Rydberg blockade on an 18-site patch of the square lattice, at detuning Δ = 6

18 atoms sit on a square grid of spacing 1 (dots are empty):
  1  2  3  .
  4  5  6  7
  8  9 10 11
 12 13 14 15
 16 17 18  .
A radius of 1.2 blockades 27 pairs. No such pair may be doubly excited. In units of half the Rabi frequency, H = −Σ σˣᵢ − Δk on the allowed configurations, where k counts excited atoms and Δ = 6. Bound the lowest energy E₀.

Bounds, including those on Hψ/ψ, ⟨k⟩ and the cliques' levels, are rounded outwards (lower ones down, upper ones up) unless marked ≈. Widths come from the printed bounds.

Keeping the blockade only inside the cliques {1}, {2,3}, {4,5}, {6,10}, {7,11}, {8,9}, {12,13}, {14,15}, {16}, {17,18} enlarges the space, which can only lower the energy. Each clique is then a superatom whose drive grows as √size, with lowest level −(6 + √(36 + 4×2))/2 > −6.317 and −(6 + √(36 + 4×1))/2 > −6.163, so E₀ ≥ −8×6.317 − 2×6.163 = −62.862.

Off-diagonal elements are ≤ 0, so E₀ ≥ min Hψ/ψ for any ψ > 0 (Barta). The N(k) configurations with k excitations leave at most F(k) atoms free to be excited. Take ψ = 3.4ᵏ. Then Hψ/ψ (last column) is lowest for an excited set that leaves the most free:
k | N | such a set | its free atoms | F | −k/3.4 − 6k − 3.4F ≥
0 | 1 | {} | {1…18} | 18 | −61.2
1 | 18 | {1} | {3,5…18} | 15 | −57.3
2 | 126 | {1,3} | {5,7…18} | 13 | −56.79
3 | 444 | {1,3,5} | {7,8,10…18} | 11 | −56.29
4 | 856 | {1,3,5,7} | {8,10,12…18} | 9 | −55.78
5 | 929 | {1,3,5,7,8} | {10,13…18} | 7 | −55.28
6 | 575 | {1,3,5,7,10,15} | {8,12,13,16,17,18} | 6 | −58.17
7 | 212 | {1,3,5,7,8,10,15} | {13,16,17,18} | 4 | −57.66
8 | 53 | {1,3,5,7,8,10,13,15} | {16,18} | 2 | −57.16
9 | 10 | {1,3,5,7,8,10,13,15,16} | {18} | 1 | −60.05
10 | 1 | {1,3,5,7,8,10,13,15,16,18} | {} | 0 | −62.95
So this ψ gives E₀ ≥ −62.95. From above, ψ = 6.7ᵏ weights the rows by N×44.89ᵏ, mostly k = 8 (2.1%), k = 9 (17.8%) and k = 10 (79.9%). The unrounded weights give ⟨k⟩ ≥ 9.7738, so E₀ ≤ −(6 + 2/6.7)⟨k⟩ ≤ −61.56.

Now let ψ be any function of k. Barta gives E₀ ≥ −61.64 if every ratio r(k) = ψ(k+1)/ψ(k) has F(k)r(k) ≤ 61.64 − 6k − k/r(k−1). Rounding each down:
  r(0) = 61.64/18 → 3.424
  r(1) = (61.64 − 6 − 1/3.424)/15 → 3.689
  r(2) = (61.64 − 12 − 2/3.689)/13 → 3.776
  r(3) = (61.64 − 18 − 3/3.776)/11 → 3.895
  r(4) = (61.64 − 24 − 4/3.895)/9 → 4.068
  r(5) = (61.64 − 30 − 5/4.068)/7 → 4.344
  r(6) = (61.64 − 36 − 6/4.344)/6 → 4.043
  r(7) = (61.64 − 42 − 7/4.043)/4 → 4.477
  r(8) = (61.64 − 48 − 8/4.477)/2 → 5.926
  r(9) = (61.64 − 54 − 9/5.926)/1 → 6.121
and finally 61.64 − 60 − 10/6.121 ≈ 0.0063 ≥ 0. This is a tridiagonal eigenproblem with squared off-diagonals (k+1)F(k) = 18, 30, 39, 44, 45, 42, 42, 32, 18, 10. Rayleigh's upper bound replaces F(k) by its mean (k+1)N(k+1)/N(k), giving 18, 2²×126/18 ≈ 28.0, 3²×444/126 ≈ 31.7, 4²×856/444 ≈ 30.8, 5²×929/856 ≈ 27.1, 6²×575/929 ≈ 22.3, 7²×212/575 ≈ 18.1, 8²×53/212 ≈ 16.0, 9²×10/53 ≈ 15.3, 10²×1/10 ≈ 10.0.

Or each excited atom brings its own factor:
atoms | neighbours | factor | true occupation ≈
1, 16 | 1: {2,4} | 5.71 | 0.97
3, 18 | 3: {2,6} | 5.71 | 0.97
7, 15 | 7: {6,11} | 5.71 | 0.97
2, 17 | 2: {1,3,5} | 0.58 | <0.0001
4, 12 | 4: {1,5,8} | 0.58 | <0.0001
8 | 8: {4,9,12} | 5.71 | 0.97
11 | 11: {7,10,15} | 0.58 | <0.0001
5, 13 | 5: {2,4,6,9} | 5.71 | 0.97
6, 14 | 6: {3,5,7,10} | 0.58 | <0.0001
9 | 9: {5,8,10,13} | 0.58 | <0.0001
10 | 10: {6,9,11,14} | 5.71 | 0.97
Of the 3225 configurations, none is worse than the first of these three:
  {2,4,6,9,11,12,14,17} excited, none free: −48 − 8/0.58 ≥ −61.794
  {1,3,5,7,8,10,13,15,16,18} excited, none free: −60 − 10/5.71 ≥ −61.752
  none excited, all free: −10×5.71 − 8×0.58 ≥ −61.740
So E₀ ≥ −61.794, against −62.95 with one factor.

Barta's and Rayleigh's bounds, each optimized separately, with parameters counted after symmetry and widths relative to the 1.622783 that driving provably gains below −60:
  ψ(k), from the two tridiagonal eigenvalues (10 parameters): [−61.6352, −61.5701], 4.0%
  a factor per excited atom (11 parameters): [−61.7514, −61.6227], 7.9%
  × a function of k (20 parameters): [−61.62367, −61.62278], 0.055%
  × a factor per free atom (31 parameters, 0.2 s): [−61.622827, −61.622783], 0.0027%
  × pair factors at distance 2 in the blockade graph (51 parameters, 0.6 s): [−61.622793, −61.622783], <0.001%
  eigenvector (all 3225 configurations): [−61.622784, −61.622783]

With 51 parameters, the ψ found by minimizing ⟨H⟩ has min Hψ/ψ ≈ −143.46, while Barta's best ψ has ⟨H⟩ ≈ −61.622782.

Eigenvectors also give E₀ ≥ −59.1895 at Δ = 5.75 and −64.0611 at 6.25. By concavity in Δ, the ground state's ⟨k⟩ lies between 4(61.622783 − 59.1895) = 9.733132 and 4(64.0611 − 61.622783) = 9.753268. So a measurement finds the one maximum independent set with probability ≥ ⟨k⟩ − 9 ≥ 0.733132 (numerically 0.77).